Bottom of the lowest band, from local energies, in a simple cubic lattice with space group P4̄3n

A particle in the infinite continuum has H = −∇² + V, where

V = −C₁ − C₂ − 3 C₃
C₁ = cos 2x + cos 2y + cos 2z
C₂ = cos 2x cos y − cos 2x cos z + cyclic
C₃ = sin 2x sin y sin z + cyclic

Lengths are in units of a/2π and energies of (2πħ/a)²/2m, for a cube of side a. Reciprocal vectors G = (h, j, l) have integer entries, and |G|² = h² + j² + l². Bound the least energy E₀, which is measured from V's mean. “+ cyclic” adds the two images, under x → y → z → x, of all the terms before it in its sum.

Bounds are rounded outwards (lower ones down, upper ones up). Percentages come from the printed numbers.

Term by term V ≥ −(1×3 + 1×6 + 3×3) = −18, and subdividing the cell proves V ≥ v = −5.01. To improve on E₀ ≥ −5.01, write H = (∇ + ∇S)†·(∇ + ∇S) + ε, with S real and periodic. Here ε = V + ∇²S − |∇S|² is the local energy of exp(−S). The first term is nonnegative and annihilates exp(−S), so min ε ≤ E₀ ≤ max ε (Barta).

Build S from C₁, C₂ and C₃. Each symmetrized wave C below has −∇²C = tC, so its coefficient in ∇Cᵢ·∇Cⱼ is that in CᵢCⱼ times (tᵢ + tⱼ − t)/2.

wave | t | size at most
C₁ | 4 | 3
C₂ | 5 | 6
C₃ | 6 | 3
C₄ = cos(x + y) + cos(x − y) + cyclic | 2 | 6
C₅ = cos 2x cos y cos z + cyclic | 6 | 3
C₆ = cos(2x + 2y) + cos(2x − 2y) + cyclic | 8 | 6
C₇ = cos 3x cos y + cos 3x cos z + cyclic | 10 | 6
C₈ = cos 2x cos 2y cos 2z | 12 | 1
C₉ = cos 3x cos 2y − cos 3x cos 2z + cyclic | 13 | 6
C₁₀ = cos 3x cos 2y cos z + cos 3x cos y cos 2z + cyclic | 14 | 6
C₁₁ = sin 3x sin 2y sin z + sin 3x sin y sin 2z + cyclic | 14 | 6
C₁₂ = cos 4x + cos 4y + cos 4z | 16 | 3
C₁₃ = cos 4x cos y − cos 4x cos z + cyclic | 17 | 6
C₁₄ = cos 4x cos y cos z + cyclic | 18 | 3
C₁₅ = sin 4x sin y sin z + cyclic | 18 | 3
C₁₆ = cos(3x + 3y) + cos(3x − 3y) + cyclic | 18 | 6
C₁₇ = cos 4x cos 2y + cos 4x cos 2z + cyclic | 20 | 6
C₁₈ = sin 4x sin 2y sin z − sin 4x sin y sin 2z + cyclic | 21 | 6
C₁₉ = cos 3x cos 3y cos 2z + cyclic | 22 | 3
C₂₀ = cos 4x cos 2y cos 2z + cyclic | 24 | 3

C₁² = 3/2 + C₆ + (1/2) C₁₂, so |∇C₁|² = 6 − 2 C₁₂
C₁C₂ = (1/2) C₂ − (1/2) C₉ + (1/2) C₁₃, so ∇C₁·∇C₂ = C₂ + C₉ − 2 C₁₃
C₁C₃ = −C₃ + (1/2) C₁₁ + (1/2) C₁₅, so ∇C₁·∇C₃ = −2 C₃ − C₁₁ − 2 C₁₅
C₂² = 3/2 − (3/4) C₄ + (1/2) C₁ + 2 C₅ − (1/2) C₆ − (1/2) C₇ − 3 C₈ + C₁₀ + (1/2) C₁₂ − C₁₄ − (1/4) C₁₆ + (1/4) C₁₇, so |∇C₂|² = 15/2 − 3 C₄ + (3/2) C₁ + 4 C₅ − (1/2) C₆ + 3 C₈ − 2 C₁₀ − (3/2) C₁₂ + 4 C₁₄ + C₁₆ − (5/4) C₁₇
C₂C₃ = (1/4) C₁₈, so ∇C₂·∇C₃ = −(5/4) C₁₈
C₃² = 3/8 + (1/8) C₄ − (1/4) C₁ − (1/4) C₅ + (1/16) C₆ − (1/4) C₇ + (1/4) C₁₀ − (1/8) C₁₂ + (1/8) C₁₆ + (1/8) C₁₇ − (1/4) C₁₉ − (1/8) C₂₀, so |∇C₃|² = 9/4 + (5/8) C₄ − C₁ − (3/4) C₅ + (1/8) C₆ − (1/4) C₇ − (1/4) C₁₀ + (1/4) C₁₂ − (3/8) C₁₆ − (1/2) C₁₇ + (5/4) C₁₉ + (3/4) C₂₀

For S = s₁C₁ + s₂C₂ + s₃C₃, ε has mean −6 s₁² − 7.5 s₂² − 2.25 s₃², and its terms include C₁ times −1 − 4 s₁ − 1.5 s₂² + s₃², C₂ times −1 − 5 s₂ − 2 s₁s₂ and C₃ times −3 − 6 s₃ + 4 s₁s₃.

The coefficients −0.25, −0.2 and −0.5 would make ∇²S cancel V. Tuned for a term-by-term estimate, S = −0.2 C₂ − 0.46 C₃ gives
ε = −0.7761 − 0.8484 C₁ − 0.24 C₃ − 0.01225 C₄ − 0.0013 C₅ − 0.00645 C₆ + 0.0529 C₇ − 0.12 C₈ + 0.1329 C₁₀ + 0.0071 C₁₂ − 0.16 C₁₄ + 0.03935 C₁₆ + 0.1558 C₁₇ + 0.23 C₁₈ − 0.2645 C₁₉ − 0.1587 C₂₀.
The waves add up to at most 8.9379 in size, so E₀ ≥ −9.714, which is no better than v.

Tuned for the true minimum, S = −0.16 C₁ − 0.15 C₂ − 0.35 C₃ gives
ε = −0.597975 − 0.27125 C₁ − 0.298 C₂ − 0.676 C₃ − 0.0090625 C₄ + 0.001875 C₅ − 0.0040625 C₆ + 0.030625 C₇ − 0.0675 C₈ − 0.048 C₉ + 0.075625 C₁₀ + 0.112 C₁₁ + 0.054325 C₁₂ + 0.096 C₁₃ − 0.09 C₁₄ + 0.224 C₁₅ + 0.0234375 C₁₆ + 0.089375 C₁₇ + 0.13125 C₁₈ − 0.153125 C₁₉ − 0.091875 C₂₀.
Subdivision proves −1.579 ≤ ε ≤ 2.40 everywhere.

Since min ε is concave in S, it can be maximized numerically, and then proved by subdivision. The listed waves join S in order of their terms' sizes in the last ε above. The shortfall is measured from the upper end of −0.976 ≤ E₀ ≤ −0.975, which Ritz's method and a Schur complement give in 577 fully symmetric functions (the ground state is positive, so it has that symmetry).

waves in S | rounded coefficients of C₁, C₂, C₃ | E₀ ≥ | relative shortfall | time
C₁, C₂ and C₃ | −0.16, −0.15, −0.36 | −1.569 | 61% | 1.6 s
+ C₁₁, C₁₈ | −0.17, −0.15, −0.38 | −1.554 | 59% | 0.9 s
+ C₁₃, C₁₅, C₁₇ | −0.19, −0.17, −0.38 | −1.371 | 41% | 0.8 s
+ C₉, C₁₀, C₁₄, C₁₉, C₂₀ | −0.18, −0.18, −0.40 | −1.242 | 27% | 0.9 s
+ C₄, C₅, C₆, C₇, C₈, C₁₂, C₁₆ | −0.19, −0.19, −0.40 | −1.106 | 13% | 1.8 s

Add one wave to C₁, C₂ and C₃ and optimize again, for six of the 17 others. C₁₇ with a rounded coefficient of 0.0024 gives E₀ ≥ −1.512 (removing 9.6% of the shortfall). C₁₁, C₁₃, C₁₅, C₁₈ and C₁₉ each remove little or nothing.

Second-order perturbation theory gives −1²×(3/2)/4 − 1²×(3/2)/5 − 3²×(3/8)/6 ≈ −1.238, which is provably too low, by about 27% of |E₀|.